Two-sided bounds on the three lowest D levels of charges −1, −1/2, +4 with masses 2, 1, ∞

Particles 1, 2 and 3 have charges −1, −1/2, +4 and masses 2, 1, ∞, and move in continuous space. With ħ = 1,
H = p₁²/4 + p₂²/2 − 4/r₁ − 2/r₂ + 0.5/r₁₂,
where r₁ and r₂ are measured from particle 3.
The D sector has L = 2 and even parity. Its continuum starts at E∞ = −16, the 1s energy of the pair (1, 3). Enclose its lowest levels E₁ ≤ E₂ ≤ E₃, relative to the binding energies Bₖ = E∞ − Eₖ.

Bounds and the final ranges are rounded outwards (lower ends down, upper ends up). Gaps, shortfalls and percentages in the text come from the printed numbers, unless stated otherwise.

Dropping the repulsion. Removing the positive term 0.5/r₁₂ lowers every level and leaves the hydrogenic energies −16/n₁² − 2/n₂², of which those with both particles above 1s lie in the continuum. So E₁ ≥ −16.22223 (1s3d), E₂ ≥ −16.12500 (1s4d), E₃ ≥ −16.08000 (1s5d) and E₄ ≥ −16.05556 (1s6d). Particle 1's orbital is named first. The radial functions begin 1s ∝ exp(−8r₁), 3d ∝ r₂² exp(−(2/3)r₂), 4d ∝ r₂²(1 − (1/6)r₂) exp(−0.5r₂), 5d ∝ r₂²(1 − (4/15)r₂ + 0.0152r₂²) exp(−0.4r₂) and 6d ∝ r₂²(1 − (1/3)r₂ + (2/63)r₂² − 8.82e-4r₂³) exp(−(1/3)r₂).

Bazley's projection. Part of the repulsion can be put back: summed over the lowest j of these states, Cauchy–Schwarz gives 1/r₁₂ ≥ Σ |m⟩(D⁻¹)ₘₙ⟨n| with Dₘₙ = ⟨m|r₁₂|n⟩. For 1s3d, 1s4d, 1s5d and 1s6d,
D ≈ [5.25, −1.69, −0.663, −0.389; −1.69, 10.5, −3.09, −1.21; −0.663, −3.09, 17.3, −4.75; −0.389, −1.21, −4.75, 25.5],
0.5D⁻¹ ≈ [0.103, 0.0196, 0.00856, 0.00409; 0.0196, 0.0549, 0.0120, 0.00513; 0.00856, 0.0120, 0.0333, 0.00689; 0.00409, 0.00513, 0.00689, 0.0212],
whose diagonal keeps 93%, 88%, 83% and 76% of their mean repulsions 0.111, 0.0625, 0.0400 and 0.0278. Adding such a matrix, unrounded, to the j energies and diagonalizing gives the bounds below, for some of the j tried. States left out keep their energies, and are named in brackets where they set a bound.
j | up to | E₁ ≥ | E₂ ≥ | E₃ ≥ | E₄ ≥
1 | 1s3d | −16.12705 | −16.12500 (1s4d) | −16.08000 (1s5d) | −16.05556 (1s6d)
2 | 1s4d | −16.12687 | −16.08000 (1s5d) | −16.06978 | −16.05556 (1s6d)
3 | 1s5d | −16.12659 | −16.07151 | −16.05556 (1s6d) | −16.04233
4 | 1s6d | −16.12646 | −16.07142 | −16.04569 | −16.04082 (1s7d)
5 | 1s7d | −16.12638 | −16.07136 | −16.04568 | −16.03168
15 | 1s17d | −16.12621 | −16.07121 | −16.04560 | −16.03165

Temple and Lehmann. Take the bound on E₄, rounded down, as ρ = −16.0317. No level lies between E₃ and ρ, so (H − E₃)(H + 16.0317) ≥ 0. Any ψ with ⟨H⟩ < −16.0317 and variance σ² then gives E₃ ≥ ⟨H⟩ − σ²/(−16.0317 − ⟨H⟩). Temple's bound uses the third Rayleigh–Ritz function, and Lehmann's the function that maximizes the right-hand side, among
ψ = [w₂²P(Ω) + w₁w₂P(Ω − 2) + w₁²P(Ω − 4)] exp(−8r₁ − 0.3r₂) + [w₂²P(Ω − 1) + w₁w₂P(Ω − 2)] exp(−6.2r₁ − 6.2r₂),
where wⱼ = xⱼ + iyⱼ, and each P(n) is any polynomial of degree n in r₁, r₂, r₁₂ (absent for n < 0). For φ = w₂² exp(−8r₁ − 0.3r₂), with θᵢ the angle at particle i,
Hφ/φ ≈ −16.045 − 1.1/r₂ + 0.5/r₁₂,
[H, r₁₂]φ/φ ≈ −3.5/r₁₂ + 4 cos θ₁ + 0.3 cos θ₂ + 2w₁/(w₂r₁₂),
so a factor 1 + (1/3)r₁₂ cancels φ's pole at r₁₂ = 0. The table gives the Ritz upper bound, that function's variance, the two lower bounds, and the gap from Lehmann to Ritz.
Ω | terms | Ritz | σ² | Temple | Lehmann | gap/B₃ | seconds
1 | 5 | −0.090 | 85.4 | – | – | – | 0.01
2 | 16 | −16.04500 | 2.69e-6 | −16.04521 | −16.04520 | 0.0044 | 0.04
3 | 38 | −16.04500 | 2.16e-6 | −16.04517 | −16.04514 | 0.0031 | 0.08
4 | 76 | −16.045000 | 1.43e-6 | −16.04511 | −16.045083 | 0.0018 | 0.2
5 | 135 | −16.045000 | 8.15e-7 | −16.045062 | −16.045043 | 9.6e-4 | 0.7
6 | 220 | −16.045000 | 3.96e-7 | −16.045030 | −16.045020 | 4.4e-4 | 2
Up to Ω = 1 the Ritz value exceeds −16.0317, so no lower bound is given. Interval arithmetic certifies −16.045020 ≤ E₃ ≤ −16.045000, and the upper bound gives the scale B₃ ≈ 0.04500.

A certificate of 10 terms:
ψ = (1 − 0.2r₂ + 0.00037r₁₂ + 0.0086r₂² − 0.000058r₂r₁₂ + 0.000001r₂r₁₂²) w₂² exp(−8r₁ − 0.3r₂) + (−0.00059 + 0.000059r₁₂) w₁w₂ exp(−8r₁ − 0.3r₂) + (−1.8r₂² + 1.7r₂r₁₂) w₂² exp(−6.2r₁ − 6.2r₂)
has ⟨H⟩ ≈ −16.045003 and σ² ≈ 2.19e-6. Subtracting 2.19e-6/0.013303 gives E₃ ≥ −16.04517, which is 0.0038 B₃ short of the upper bound. Refitting without each term in turn, with unrounded coefficients, multiplies the shortfall by 130, 150, 1.1, 160, 1.1, 1.1, 1.0, 1.0, 1.1, 1.2.

Lehmann's bound on E₃ at Ω = 4, with other proved values of ρ, each rounded down, and its shortfall from the upper bound −16.045000:
level that ρ bounds, and how | ρ | E₃ ≥ | shortfall/B₃
E₄, Bazley, j = 3 | −16.04233 | −16.045423 | 0.0094
E₄, as above | −16.0317 | −16.045083 | 0.0018
Lehmann's method can also skip a level. Bazley gives E₅ ≥ −16.0233, and if (H − E)(H + 16.0233) is negative on a two-dimensional space, then two levels lie in between, so E₃ > E. At Ω = 4 that gives E₃ ≥ −16.045054, and cuts the shortfall from 0.0018 to 0.0012 B₃.

Level 2. The lower bound on E₃, rounded down, now serves as ρ = −16.0451, with
ψ = [w₂²P(Ω) + w₁w₂P(Ω − 2) + w₁²P(Ω − 4)] exp(−8r₁ − 0.49r₂) + [w₂²P(Ω − 1) + w₁w₂P(Ω − 2)] exp(−6.2r₁ − 6.2r₂). Its first term has Hφ/φ ≈ −16.120 − 0.53/r₂ + 0.5/r₁₂.
Ω | terms | Ritz | σ² | Temple | Lehmann | gap/B₂ | seconds
1 | 5 | −16.056 | 0.00175 | −16.22 | −16.126 | 1.0 | 0.02
2 | 16 | −16.0688 | 3.25e-4 | −16.083 | −16.0725 | 0.053 | 0.05
3 | 38 | −16.07016 | 8.47e-5 | −16.0736 | −16.07047 | 0.0044 | 0.1
4 | 76 | −16.070302 | 1.29e-5 | −16.07082 | −16.070338 | 5.1e-4 | 0.3
5 | 135 | −16.0703122 | 1.52e-6 | −16.070373 | −16.0703194 | 1.0e-4 | 0.8
6 | 220 | −16.0703128 | 1.24e-7 | −16.0703178 | −16.0703145 | 2.4e-5 | 3
At Ω = 2, by the unrounded values, Lehmann gives up about 6.6e-4 in ⟨H⟩ to cut σ² from 3.25e-4 to 9.78e-5. So −16.0703145 ≤ E₂ ≤ −16.0703128, and the upper bound gives the scale B₂ ≈ 0.07031.

A certificate of 9 terms:
ψ = (1 − 0.039r₂ + 0.004r₁₂ + 0.0000006r₁r₁₂ − 0.0004r₁₂² − 0.0014r₂³ + 0.000012r₁₂³) w₂² exp(−8r₁ − 0.49r₂) + (−1.9r₂² + 1.6r₂r₁₂) w₂² exp(−6.2r₁ − 6.2r₂)
has ⟨H⟩ ≈ −16.069950 and σ² ≈ 1.41e-5. Subtracting 1.41e-5/0.02485 gives E₂ ≥ −16.07052, which is 0.0029 B₂ short of the upper bound. Refitted without each term in turn, the shortfall grows by factors of 79, 4.5, 1.5, 1.0, 1.3, 290, 1.2, 1.1, 1.1.

What mattered for E₂. With the space at Ω = 4 restricted in one way at a time, the unrounded bounds lie this far from the unrounded Ritz value at Ω = 6, in units of B₂:
restriction | terms | Ritz above | Lehmann below
full space | 76 | 1.5e-4 | 3.5e-4
without exp(−6.2r₁ − 6.2r₂) | 46 | 1.6e-4 | 8.1e-4
no r₁₂ in P | 38 | 1.5e-4 | 0.0021
even powers of r₁₂ in P | 50 | 1.5e-4 | 0.0012
P linear in r₁₂ | 60 | 1.5e-4 | 3.7e-4
P quadratic in r₁₂ | 71 | 1.5e-4 | 3.5e-4
only the factor w₂² | 55 | 1.5e-4 | 4.1e-4
exact cusps for each factor and exponential | 52 | 9.7e-4 | 0.064

Level 1. The lower bound on E₂, rounded down, now serves as ρ = −16.0704, with
ψ = [w₂²P(Ω) + w₁w₂P(Ω − 2) + w₁²P(Ω − 4)] exp(−8r₁ − 0.65r₂) + [w₂²P(Ω − 1) + w₁w₂P(Ω − 2)] exp(−6.2r₁ − 6.2r₂). Its first term has Hφ/φ ≈ −16.211 − 0.05/r₂ + 0.5/r₁₂.
Ω | terms | Ritz | σ² | Temple | Lehmann | gap/B₁ | seconds
0 | 1 | −16.113 | 0.00193 | −16.159 | −16.159 | 0.37 | 0.01
1 | 5 | −16.1241 | 2.60e-4 | −16.1290 | −16.1259 | 0.014 | 0.01
2 | 16 | −16.12494 | 4.50e-5 | −16.12577 | −16.12508 | 0.0011 | 0.05
3 | 38 | −16.1249978 | 5.40e-6 | −16.125097 | −16.125019 | 1.7e-4 | 0.1
4 | 76 | −16.1250006 | 7.41e-7 | −16.125015 | −16.1250055 | 3.9e-5 | 0.3
5 | 135 | −16.1250007 | 9.40e-8 | −16.1250025 | −16.1250018 | 8.8e-6 | 0.9
6 | 220 | −16.125000746 | 1.95e-8 | −16.12500111 | −16.12500095 | 1.6e-6 | 2
At Ω = 2, by the unrounded values, Lehmann gives up about 1.4e-4 in ⟨H⟩ to cut σ² from 4.50e-5 to 1.48e-5. So −16.12500095 ≤ E₁ ≤ −16.125000746, and the upper bound gives the scale B₁ ≈ 0.1250.

A certificate of 8 terms:
ψ = (1 + 0.16r₂ + 0.005r₁₂ + 0.0084r₂² − 0.0065r₁r₂ + 0.0065r₁r₁₂ − 0.00031r₁₂² + 0.001r₂³) w₂² exp(−8r₁ − 0.65r₂)
has ⟨H⟩ ≈ −16.1249801 and σ² ≈ 4.37e-6. Subtracting 4.37e-6/0.0545801 gives E₁ ≥ −16.125061, which is 4.8e-4 B₁ short of the upper bound. Refitted without each term in turn, the shortfall grows by factors of 75, 10, 1.8, 1.3, 1.6, 1.6, 1.4, 1.6.

Where the slack in E₁ is. By quadrature, each range of the larger distance holds these shares of the Ritz function's probability and variance:
max(r₁, r₂) | probability at Ω = 4 | σ² at Ω = 2 | σ² at Ω = 4
below 0.06 | < 0.1% | < 0.1% | < 0.1%
0.06 to 0.7 | < 0.1% | 41.8% | 48.0%
0.7 to 7 | 55.1% | 48.0% | 41.1%
7 to 20 | 44.9% | 10.1% | 9.9%
above 20 | < 0.1% | 0.1% | 1.0%

Bazley's slack. At j = 15, with an eigenvector of about 0.944 1s3d − 0.324 1s4d − 0.058 1s5d − 0.028 1s6d + …, the bound E₁ ≥ −16.12621 falls short of the best upper bound by 0.0097 B₁. By the unrounded bounds, adding the single state 2p2p recovers 0.81% of the shortfall, 2s3d 0.0031%, 2p3p 0.40% and 3p2p 0.12%. Adding 3d2s or 3s3d recovers under 0.001%. These gains needn't add, and these states together recover 1.1%.

What follows. Far out, particle 2 feels −1.5/r, so B = 1.125/ν² defines an effective quantum number ν. The last 3 columns show how far each lower bound falls short of the best upper one, divided by that level's scale.
k | Bₖ | ν | no repulsion | Bazley | Lehmann
1 | 0.125000746 to 0.125000950 | 2.999988 to 2.999992 | 0.78 | 0.0097 | 1.6e-6
2 | 0.0703128 to 0.0703145 | 3.99994 to 4.00000 | 0.78 | 0.013 | 2.4e-5
3 | 0.045000 to 0.045020 | 4.998 to 5.000 | 0.78 | 0.013 | 4.4e-4